The occupation of 9σ in HOK from energy bounds alone

HOK is linear, in the order H–O–K along z. It has O–H = 0.96 Å and O–K = 2.19 Å. Ĥ is the Coulomb Hamiltonian of 6 electrons (22 more are frozen) in 9 orbitals: 8σ² 3π⁴ of Hartree–Fock (RHF) in def2-TZVP, and the span of their 6 most occupied MP2 natural virtuals. Its rounded integrals define a finite-basis problem, not the continuum one. Energies are in mEh, with totals counted from E(RHF) = −674.637 Eh. The Fock levels are 8σ −468 (78% on O), 3π −323 (99% on O), 9σ 911, 4π 915, 10σ 1495 and 5π 1919. Percentages are uncertified weights of orbitals on atoms and, below, of vectors in excitations i → a of the RHF determinant (only the largest are listed).

ψ is the lowest of 678 ¹A₁ states (in C₂v), and A is the occupation of 9σ, the number of electrons in that orbital. Operators are projected on these states. Enclose ⟨A⟩ in ψ from the concavity of the lowest energy of Ĥ + λA, using a sharp floor under the second level and these trial states, found anew at each λ in fixed orbitals: configuration interaction truncated by excitation rank. Bounds are rounded outwards. Widths are taken from the printed bounds; other table entries, intermediate steps and diagnostics use unrounded values.

As exceptions, the worked example's bounds on ⟨A⟩, its δ, each λ* and ratios quoted in the text come from the printed numbers. The Ritz bound U is rounded up, and Temple's L down.

The RHF value is 0. A's spectrum lies between A₋ = 0 and A₊ = 2. With ψ as a trial state, the lowest ¹A₁ level of Ĥ + λA obeys E₀(λ) ≤ E₀(0) + λ⟨A⟩. So ⟨A⟩ is enclosed by a Ritz bound U ≥ E₀(0) and Temple's L = E − σ²/(β − E) ≤ E₀(±λ), where E and σ are a trial state's mean energy and spread. β is the second level (at λ = 0, 97% 3π → 4π) rounded down, and is proved by an untimed Cholesky factorization after lifting the lowest state. λ is in mEh.

CISDT (206 functions) has U = −118.2. At λ = 5000, L = −89.83 − 116.10²/(709 + 89.83) ≈ −106.8, so ⟨A⟩ ≥ (−106.8 + 118.2)/5000 ≈ 0.00. At λ = −500, L = −133.77 − 168.42²/(400 + 133.77) ≈ −187.0, so ⟨A⟩ ≤ (−118.2 + 187.0)/500 ≈ 0.14.
λ | E | σ | β | L | ⟨A⟩
−2000 | −2510.3 | 275 | −2487 | −5763.0 | ≤ 2.83
−1000 | −511.7 | 275 | −490 | −3985.9 | ≤ 3.87
−500 | −133.8 | 168 | 400 | −187.0 | ≤ 0.14
−200 | −122.9 | 155 | 655 | −153.7 | ≤ 0.18
−100 | −120.4 | 151 | 680 | −149.1 | ≤ 0.31
0 | −118.2 | 149 | 683 | −145.9 | –
1000 | −105.0 | 133 | 696 | −127.1 | ≥ −0.01
2000 | −98.5 | 125 | 701 | −118.2 | ≥ 0.00
5000 | −89.8 | 116 | 709 | −106.8 | ≥ 0.00
10000 | −84.8 | 111 | 713 | −100.4 | ≥ 0.00

Summed over excited states, the uncertified curvature −E₀″(0) is χ = 2×0.0422²/1797 (39% 8σ² → 9σ²) + 2×0.101²/2053 (35% 8σ² → 9σ²) + 2×0.0391²/2070 (78% 8σ² → 4π²) + 2×0.113²/2530 (41% 8σ 3π → 9σ 4π) + … ≈ 2.98×10⁻⁵. If the uncertainty δ = U − L(0) = 27.7 and χ stayed constant, ±λ would give a width of 2δ/λ + χλ, which is least, 0.081, at λ* = √(55.4/(2.98×10⁻⁵)) ≈ 1400. At the two best λ, though, E − L is 17 and 53. Of the actual 0.14, rounding aside, about 70% comes from the errors of L, 22% from curvature and the rest from the error of U. Upper bounds E cannot replace L: doing so at λ = ±100 would claim [0.0194, 0.0220], and miss the true 0.0234.

For each trial space, trying round λ in a range set by λ*, the excitation gap and A's spread, and with the width in units of 0.0234, the distance from RHF's 0 to the uncertified true 0.0234:
trial | dimension | ms each | δ | λ* | best λ tried | lower | upper | width
RHF | 1 | <0.1 | 530 | 6000 | 10000, −500 | A₋ | 1.8 | 77
CISD | 58 | 0.4 | 29 | 1400 | 5000, −500 | 0.00 | 0.15 | 6.4
CISDT | 206 | 2 | 28 | 1400 | 5000, −500 | 0.00 | 0.14 | 6.0
CISDTQ | 461 | 7 | 0.38 | 160 | 200, −100 | 0.019 | 0.030 | 0.47
CISDTQ5 | 623 | 19 | 0.30 | 140 | 200, −100 | 0.0194 | 0.0283 | 0.38

From CISDT to CISDTQ5, δ shrinks 93-fold and the width 16-fold. The largest changes of occupation from RHF are 8σ −0.030, 3π −0.058, 9σ +0.023, 4π +0.050 and 5π +0.009 (uncertified).

Varying O–K, with new orbitals but λ kept near its best value above, CISDTQ5 gives:
O–K | RHF value | β − U | δ | λ | lower | upper
1.90 Å | 0 | 836 | 0.25 | 200, −100 | 0.0179 | 0.0255
2.19 Å | 0 | 806 | 0.30 | 200, −100 | 0.0194 | 0.0283
2.60 Å | 0 | 790 | 0.33 | 200, −100 | 0.0204 | 0.0300
3.00 Å | 0 | 793 | 0.33 | 200, −100 | 0.0209 | 0.0307
3.50 Å | 0 | 814 | 0.32 | 200, −100 | 0.0213 | 0.0312